Three-spin clusters in a Heisenberg magnet on an infinite kagome strip

Site i has spin sᵢ and spin vector Sᵢ (ħ = 1). H is the sum of h over all shifts of the site numbers by multiples of 5. Enclose the ground-state energy per cell, e₀, for
  (a) h = 3S₁·S₂ + 2S₁·S₃ + 3S₂·S₃ + S₂·S₆ + 3S₃·S₄ + 3S₃·S₅ + S₄·S₅ + S₅·S₉, with all spins 1/2
  (b) h = 5S₁·S₂ + 6S₁·S₃ + 5S₂·S₃ + 2S₂·S₆ + 6S₃·S₄ + 5S₃·S₅ + 5S₄·S₅ + 2S₅·S₉, with all spins 1/2
  (c) h = S₁·S₂ + S₁·S₃ + 5S₂·S₃ + 5S₂·S₆ + S₃·S₄ + 5S₃·S₅ + S₄·S₅ + 5S₅·S₉, with all spins 1/2

Bounds are rounded outwards (lower ones down, upper ones up). Percentages come from the rounded numbers as printed.

(a) Giving each term its own lowest eigenvalue, e₀ ≥ −51/4. On the doublets of three spins ½, the swaps 2Sᵢ·Sⱼ + ½ act as reflections in mirrors 60° apart. So a cluster with couplings u, v, w has the levels −(u + v + w)/4 ± R/2, with R² = u² + v² + w² − uv − uw − vw, and a quartet at (u + v + w)/4. Translates of a term count as the same term. Split h into these parts:
  2S₁·S₂ + 2S₁·S₃ + 2S₂·S₃ has R² = 4 + 4 + 4 − 4 − 4 − 4 = 0, minimum −3/2
  S₁·S₂ + S₂·S₆ has R² = 1 + 1 − 1 = 1, minimum −1
  S₂·S₃ + S₃·S₄ has R² = 1, minimum −1
  2S₃·S₄ + 2S₃·S₅ + S₄·S₅ has R² = 4 + 4 + 1 − 4 − 2 − 2 = 1, minimum −7/4
  S₃·S₅ + S₅·S₉ has R² = 1, minimum −1
The shared terms add up: 2 + 1 = 3 for S₁·S₂, S₂·S₃, S₃·S₅; 1 + 2 = 3 for S₃·S₄. So e₀ ≥ −25/4 = −6.25.

For an upper bound, take the state, repeated every ten sites, with
  S₃ and S₄ + S₅ (spin 1) coupled to spin 1/2 up, with scalar product −1 and ⟨S₃ᶻ⟩ = −1/6, ⟨S₄ᶻ⟩ = ⟨S₅ᶻ⟩ = 1/3
  S₈ and S₉ + S₁₀ (spin 1) coupled to spin 1/2 down, with scalar product −1 and ⟨S₈ᶻ⟩ = 1/6, ⟨S₉ᶻ⟩ = ⟨S₁₀ᶻ⟩ = −1/3
  the singlets S₁·S₂ = S₆·S₇ = −3/4
In a group of sites at its largest spin p, Sᵢ acts as sᵢ/p times the group's spin, and an inner bond gives sᵢsⱼ. The moments follow from a rule: if spins p and q are coupled to total spin S with Sᶻ = S, the first has the mean z component [S(S+1) + p(p+1) − q(q+1)]/(2S + 2). A bond between separate factors of the state gives ⟨Sᵢᶻ⟩⟨Sⱼᶻ⟩. Two cells give e₀ ≤ [3·(−3/4) + 3·(−1/2) + 3·(−1/2) + 1/4 + (1/3)·(−1/3) + 3·(−3/4) + 3·(−1/2) + 3·(−1/2) + 1/4 + (−1/3)·(1/3)]/2 = −46/9 ≤ −5.1111.

Hence −6.25 ≤ e₀ ≤ −5.1111, a gap of 22% of the trial energy's depth below the spectrum's mean (at 0). A ring of 10 sites gives −5.494 (uncertified).

(b) Term by term, e₀ ≥ −27. Split h into these parts:
  5S₁·S₂ + 5S₁·S₃ + 5S₂·S₃ has R² = 25 + 25 + 25 − 25 − 25 − 25 = 0, minimum −15/4
  2S₂·S₆ + S₆·S₈ has R² = 4 + 1 − 2 = 3, minimum −3/4 − √3/2
  5S₃·S₄ + 5S₃·S₅ + 5S₄·S₅ has R² = 0, minimum −15/4
  2S₅·S₉ + S₈·S₉ has R² = 3, minimum −3/4 − √3/2
Here 5 + 1 = 6 for S₁·S₃, S₃·S₄. So e₀ ≥ −9 − √3 ≥ −10.7321.

For an upper bound, take the state, repeated every ten sites, with
  the singlets S₁·S₃ = S₂·S₆ = S₄·S₅ = S₇·S₈ = S₉·S₁₀ = −3/4
Two cells give e₀ ≤ [6·(−3/4) + 2·(−3/4) + 5·(−3/4) + 5·(−3/4) + 5·(−3/4)]/2 = −69/8 = −8.625.

Hence −10.7321 ≤ e₀ ≤ −8.625, a gap of 24% of the trial energy's depth below the spectrum's mean (at 0). A ring of 10 sites gives −9.407.

(c) Term by term, e₀ ≥ −18. Split h into these parts:
  S₁·S₂ + S₁·S₃ + S₂·S₃ has R² = 1 + 1 + 1 − 1 − 1 − 1 = 0, minimum −3/4
  4S₂·S₃ + 5S₂·S₆ has R² = 16 + 25 − 20 = 21, minimum −9/4 − √21/2
  S₃·S₄ + S₃·S₅ + S₄·S₅ has R² = 0, minimum −3/4
  4S₃·S₅ + 5S₅·S₉ has R² = 21, minimum −9/4 − √21/2
Here 1 + 4 = 5 for S₂·S₃, S₃·S₅. So e₀ ≥ −6 − √21 ≥ −10.5826.

For an upper bound, take the state, repeated every ten sites, with
  S₁₀ and S₈ + S₁₄ (spin 1) coupled to spin 1/2 down, with scalar product −1 and ⟨S₈ᶻ⟩ = ⟨S₁₄ᶻ⟩ = −1/3, ⟨S₁₀ᶻ⟩ = 1/6
  S₃ + S₆ (spin 1) and S₂ coupled to spin 1/2 up, with scalar product −1 and ⟨S₂ᶻ⟩ = −1/6, ⟨S₃ᶻ⟩ = ⟨S₆ᶻ⟩ = 1/3
  the singlets S₅·S₉ = S₇·S₁₁ = −3/4
Two cells give e₀ ≤ [5·(−1/2) + 5·(−1/2) + (1/3)·(−1/3) + 5·(−3/4) + (1/3)·(−1/3) + 5·(−3/4) + 5·(−1/2) + 5·(−1/2)]/2 = −319/36 ≤ −8.8611.

Hence −10.5826 ≤ e₀ ≤ −8.8611, a gap of 19% of the trial energy's depth below the spectrum's mean (at 0). A ring of 10 sites gives −9.899.